Ground state of a quantum tree with six Dirichlet ends

The wires are AB, AC, DF, FI, GJ, CO, JO of length 1; BE, CD, FG, GH, AO, BO, DO, JO of length 2. On each, the Hamiltonian is −d²/dx². At an end marked O, ψ = 0. At the vertices A to J, ψ is continuous and its outgoing slopes add up to zero. Bound the lowest level λ₁.

Bounds are rounded outwards (lower ones down, upper ones up), and the tabulated energies are rounded up. Gaps come from the printed bounds.

The total length is 23, and cutting BE, FI or GH would isolate a part from O, so rearrangement onto an interval with one free end gives λ₁ ≥ π²/2116 ≥ 0.00466.

The torsion function w solves −w″ = 1. Its vertex values, named after the vertices, obey Σ(own − neighbour's)/ℓ = Σℓ/2, summed over a vertex's wires, of lengths ℓ:

5A − 2B − 2C = 4
−2A + 4B − E = 5
−2A + 5C − D = 4
−C + 4D − 2F = 5
−B + E = 2
−2D + 5F − G − 2I = 4
−F + 4G − H − 2J = 5
−G + H = 2
−2F + 2I = 1
−2G + 5J = 4

So (A, B, C, D, E, F, G, H, I, J) = (980, 1162, 852, 1428, 1598, 1885, 1709, 2145, 1994, 858)/218.

wire | ℓ | w, with x from the first end | maximum | ∫w | ∫w²
AB | 1 | 490/109 + 291x/218 − x²/2 | 5.330 at B | 4.996 | 25.0
AC | 1 | 490/109 − 19x/218 − x²/2 | 4.495 at A | 4.285 | 18.4
BE | 2 | 581/109 + 2x − x²/2 | 7.330 at E | 13.327 | 89.5
CD | 2 | 426/109 + 253x/109 − x²/2 | 6.550 at D | 11.125 | 63.1
DF | 1 | 714/109 + 283x/109 − x²/2 | 8.647 at F | 7.682 | 59.4
FG | 2 | 1885/218 + 65x/109 − x²/2 | 8.825 at x = 65/109 | 17.153 | 147.3
FI | 1 | 1885/218 + x − x²/2 | 9.147 at I | 8.980 | 80.7
GH | 2 | 1709/218 + 2x − x²/2 | 9.839 at H | 18.346 | 169.0
GJ | 1 | 1709/218 − 371x/109 − x²/2 | 7.839 at G | 5.971 | 36.9
AO | 2 | 490/109 − 136x/109 − x²/2 | 4.495 at A | 5.162 | 16.7
BO | 2 | 581/109 − 363x/218 − x²/2 | 5.330 at B | 5.997 | 22.8
CO | 1 | 426/109 − 743x/218 − x²/2 | 3.908 at C | 2.037 | 5.4
DO | 2 | 714/109 − 248x/109 − x²/2 | 6.550 at D | 7.217 | 33.2
JO | 2 | 429/109 − 211x/218 − x²/2 | 3.936 at J | 4.602 | 13.2
JO | 1 | 429/109 − 749x/218 − x²/2 | 3.936 at J | 2.051 | 5.5

For a positive function, the least value of −w″/w is a lower bound (Barta), so λ₁ ≥ 1/max w ≥ 0.1016. As a trial state, w gives λ₁ ≤ ∫w/∫w² ≈ 118.9/786.1, at most 0.1513.

Grounding one more vertex (ψ = 0 there) gives a lowest level of at most λ₂. The new torsion function peaks at 9.551 for A, 445/46 for B, 315/34 for C, 15/2 for D, 9.764 for E, 6.901 for F, 7.129 for G, 7.248 for H, 7.448 for I and 7.505 for J. With F grounded it has A = 620/161, B = 789/161, C = 439/161, D = 311/161, E = 1111/161, G = 43/11, H = 65/11, I = 1/2, J = 26/11 and peaks at E, so Barta gives λ₂ ≥ 0.144.

The energy of w is 118.9/786.1 ≈ 0.1513, and its variance is 23/786.1 − 0.1513² ≈ 0.00637. Temple's inequality needs λ₂ above that energy, so 0.144 is of no use with w. Each further step solves −v″ = w and replaces w by v. The table gives its energy and variance, and Temple's bound both with λ₂ ≥ 0.144 and with λ₂ ≥ 0.217, which an exact count of levels proves.

step | upper | variance | lower, with 0.144 | with 0.217 | smaller gap/upper | time so far
1 | 0.1513 | 0.00637 | no bound | 0.0543 | 64% | <1 ms
2 | 0.14261 | 0.000351 | no bound | 0.1378 | 3.4% | 3 ms
3 | 0.14036 | 0.000121 | 0.1071 | 0.1387 | 1.2% | 5 ms
4 | 0.139457 | 4.918×10⁻⁵ | 0.12863 | 0.13882 | 0.46% | 7 ms

With the bound on λ₂ at 1.56 times the last energy, this converges slowly. On a wire of length ℓ, a solution of energy k² is fixed by its end values, which allows an exact count. The number of levels below k² is Σ⌊kℓ/π⌋ plus the number of negative Gaussian pivots of the vertex matrix with diagonal Σ cot kℓ and off-diagonals −1/sin kℓ.

Here every kℓ is below π, so only the pivots count.

k | pivots, A to J | count
0.3726 | 6.20, 3.51, 4.56, 4.25, 0.400, 4.40, 4.23, 0.570, 0.461, 7.5×10⁻⁵ | 0
0.3727 | 6.20, 3.51, 4.56, 4.25, 0.400, 4.39, 4.23, 0.569, 0.460, −0.0092 | 1

The count alone gives 0.138830 ≤ λ₁ ≤ 0.138906.